An exciton in a dielectric quantum well

Both carriers lie in the midplane of a slab of width L = 2, with 7/3 times its surroundings' permittivity, so v = 1/r + 2Σ 0.4ⁿ/√(r² + 4n²) over n ≥ 1. In excitonic units the relative motion in the continuum plane has H = −½∇² + V, with V = −v. Enclose E, the second level with angular momentum m = 2.

Bounds are rounded outwards (lower ones down, upper ones up), and coefficients so as to lower each tangent and raise the parabola. Gaps and percentages come from the printed numbers.

On radial functions, with measure r dr, H = −½(d²/dr² + (1/r)d/dr) + 2/r² + V. Near 0, v ≈ 1/r + 0.5108, and far out v ≈ (7/3)/r − (280/27)/r³. Since V ≥ −(7/3)/r, the Coulomb level with one node, n = 7/2, gives E ≥ −(7/3)²/(2·3.5²) = −2/9. V is convex in 1/r, so it lies above its tangent at r = 6.4, −0.0344 − 1.958/r. Hence E ≥ −0.0344 − 1.958²/(2·3.5²) ≥ −0.1909. V is concave in r², so it lies below the parabola −0.2802 + 0.0006296r² that touches at r = 12. Its frequency is ω = √0.0012592, so E ≤ −0.2802 + 5ω ≤ −0.1027.

Some values, each from the unrounded v:
r | r·v | V | tangent | parabola
0.3 | 1.15 | −3.84 | −6.56 | −0.280
0.9 | 1.43 | −1.58 | −2.21 | −0.280
2 | 1.77 | −0.884 | −1.01 | −0.278
4 | 2.05 | −0.512 | −0.524 | −0.270
7 | 2.20 | −0.314 | −0.314 | −0.249
9 | 2.24 | −0.249 | −0.252 | −0.229
10 | 2.25 | −0.225 | −0.230 | −0.217
20 | 2.31 | −0.115 | −0.132 | −0.0284
40 | 2.33 | −0.0582 | −0.0834 | 0.727

Temple's E ≥ ⟨H⟩ − variance/(ρ − ⟨H⟩) needs a floor ρ under all but two levels of m = 2. The tangent at r = 9.5, with n = 9/2, gives −0.0145 − 2.11²/(2·4.5²) ≥ −0.1245. That is used as ρ.

Lehmann's and Ritz's bounds from r² (1 + (α − 0.4)r)exp(−αr), with a geometric sequence of α chosen afresh in each row. The moments (uncertified) are Ritz's, and the variance is that of the mixture with the highest Temple bound. Gaps are relative to the binding at the best upper bound.
functions | first α | ratio | ⟨r⟩ | ⟨v⟩ | variance | lower | upper | gap/binding | seconds, given the α
2 | 0.54 | 1.3 | 8.92 | 0.312 | 2.0e-5 | −0.17376 | −0.17334 | 0.0024 | 0.009
3 | 0.54 | 1.3 | 8.99 | 0.308 | 4.9e-6 | −0.173449 | −0.173365 | 4.8e-4 | 0.008
4 | 0.5 | 1.2 | 8.94 | 0.309 | 2.1e-6 | −0.173417 | −0.173374 | 2.5e-4 | 0.01
6 | 0.5 | 1.2 | 8.94 | 0.309 | 3.2e-8 | −0.17337763 | −0.17337710 | 3.1e-6 | 0.02
9 | 0.4 | 1.2 | 8.94 | 0.309 | 1.6e-9 | −0.173377295 | −0.173377264 | 1.8e-7 | 0.02

So −0.173377295 ≤ E ≤ −0.173377264. Half of the variance comes from r < 1.2 with two functions, and from r < 2.2 with 9. Relative to the binding energy, the earlier lower bounds fall short of the best upper one by 28% (Coulomb) and 10% (tangent).

Varying L:
L | tangent | parabola | lower | upper
0.7 | −0.2153 | −0.1078 | −0.20431 | −0.20430
1.4 | −0.2022 | −0.1054 | −0.18586 | −0.18585
2 | −0.1909 | −0.1027 | −0.17338 | −0.17337
2.8 | −0.1778 | −0.0991 | −0.16019 | −0.16018
5.6 | −0.1447 | −0.0871 | −0.13095 | −0.13094